Rabi model with a Stark term: lowest level of a sector

A doublet (σz = ±1, σ₊ = σ₋† = |↑⟩⟨↓|) couples to an untruncated oscillator a. In units of a's quantum,
H = a†a + 0.1σz + 0.25σz a†a + 1.5(a + a†)(σ₊ + σ₋).
Enclose the lowest energy E among the states that H connects to |0,↓⟩ (no quanta).

Bounds are rounded outwards (lower ones down, upper ones up). Gaps, misses and percentage errors come from the printed numbers.

aσ₊ annihilates |0,↓⟩, and a†σ₊ and a†σ₋ alternately generate |0,↓⟩, |1,↑⟩, |2,↓⟩, |3,↑⟩, |4,↓⟩, …. In this chain d(n) = ⟨n|H|n⟩ and β(n) = ⟨n−1|H|n⟩², counting sites from 0.
|2j,↓⟩: d(2j) = 2j − 0.1 − 0.25(2j) = 1.5j − 0.1, β(2j) = 2.25(2j).
|2j+1,↑⟩: d(2j+1) = (2j+1) + 0.1 + 0.25(2j+1) = 2.5j + 1.35, β(2j+1) = 2.25(2j+1).
Thus d = −0.1, 1.35, 1.4, 3.85, 2.9, 6.35, 4.4, 8.85, … and β = 0, 2.25, 4.5, 6.75, 9, 11.25, 13.5, 15.75, ….

For any weight q > 0, a link can lower the energy by at most qψ(n)² + (β/q)ψ(n−1)², by a completed square. So H ≥ diag R, with R(n) = d(n) − q(n) − β(n+1)/q(n+1) and q(0) = 0. The weights q(2j) = 0.75(2j) and q(2j+1) = 0.9(2j+1) give
R(2j) = 1.5j − 0.1 − 0.75(2j) − 2.5 = −2.6,
R(2j+1) = 2.5j + 1.35 − 0.9(2j+1) − 3 = 0.7j − 2.55.
So R = −2.6, −2.55, −2.6, −1.85, −2.6, … and E ≥ R(0) = −2.6.

Now keep sites 0 to 11 exact. For the tail, q(2j) = 0.625(2j) and q(2j+1) = 2j+1 give
R(2j) = 1.5j − 0.1 − 0.625(2j) − 2.25 = 0.25j − 2.35,
R(2j+1) = 2.5j + 1.35 − (2j+1) − 3.6 = 0.5j − 3.25.
Beyond site 11, R(n) ≥ R(12) = −0.85 ≥ x = −2.3, so there the pivots of H − x, eliminated inwards by p(n) = d(n) − x − β(n+1)/p(n+1), are at least q(n). From q(12) = 7.5, rounding down:
p(11): 16.15 − 27/7.5 → 12.55
p(10): 9.7 − 24.75/12.55 → 7.727
p(9): 13.65 − 22.5/7.727 → 10.738
p(8): 8.2 − 20.25/10.738 → 6.314
p(7): 11.15 − 18/6.314 → 8.299
p(6): 6.7 − 15.75/8.299 → 4.802
p(5): 8.65 − 13.5/4.802 → 5.838
p(4): 5.2 − 11.25/5.838 → 3.272
p(3): 6.15 − 9/3.272 → 3.399
p(2): 3.7 − 6.75/3.399 → 1.714
p(1): 3.65 − 4.5/1.714 → 1.024
p(0): 2.2 − 2.25/1.024 → 0.002
All are positive, so E ≥ −2.3. The state ψ = (28, −40, 50, −38, 35, −20, 15, −7, 5, −2, 1) has Σψ² = 8257 and Σdψ² = −78.4 + 2160 + 3500 + 5559.4 + 3552.5 + 2540 + 990 + 433.65 + 147.5 + 45.4 + 7.4 = 18857.45, and the links subtract 2(1120√2.25 + 2000√4.5 + 1900√6.75 + 1330√9 + 700√11.25 + 300√13.5 + 105√15.75 + 35√18 + 10√20.25 + 2√22.5) ≥ 37837.6, so ⟨H⟩ ≤ (18857.45 − 37837.6)/8257 ≤ −2.298.

The coupling lowers the level by S = d(0) − E ≈ 2.20. Each row is a separate certificate, whose pivots keep more digits than the worked ones.
last site kept | lower (pivots) | upper (chain cut there) | gap/S | time
1 | −3.03 | −1.04 | 0.90 | 3 ms
3 | −2.54 | −1.94 | 0.27 | 3 ms
5 | −2.35 | −2.21 | 0.064 | 3 ms
8 | −2.3006 | −2.2955 | 0.0023 | 3 ms
12 | −2.299335 | −2.299318 | 7.7e-6 | 6 ms
15 | −2.299330938 | −2.299330854 | 3.8e-8 | 4 ms

The bound −2.6 misses by 14% of S, of which 76% is ⟨R⟩ − R(0) and 24% the dropped squares. Uncertified, ⟨a†a⟩ ≈ 2.41 and ⟨σz⟩ ≈ −0.144.

Second-order perturbation theory about site 0 gives −0.1 − 2.25/1.45 ≈ −1.652, which is too high by 29% of S. Fourth order adds (2.25/1.45²)(2.25/1.45 − 4.5/1.5) ≈ −1.550, and the sum, −3.202, is too low by 41% of S. Without the odd links (rotating-wave approximation) the lowest level is in the pair |1,↑⟩, |2,↓⟩, at 1.375 − √(0.025² + 4.5) ≈ −0.7465, which is too high by 71% of S.

With the couplings scaled by λ, new round weights, and the miss and S taken from each row's upper bound:
λ | bound from the least R | E | its miss/S
0.25 | −0.21250 | [−0.20304, −0.20303] | 9.2%
0.5 | −0.6500 | [−0.5753, −0.5752] | 16%
1.5 | −6.30 | [−5.17, −5.16] | 23%
2 | −11.45 | [−9.17, −9.16] | 25%
3 | −26.55 | [−20.60, −20.59] | 29%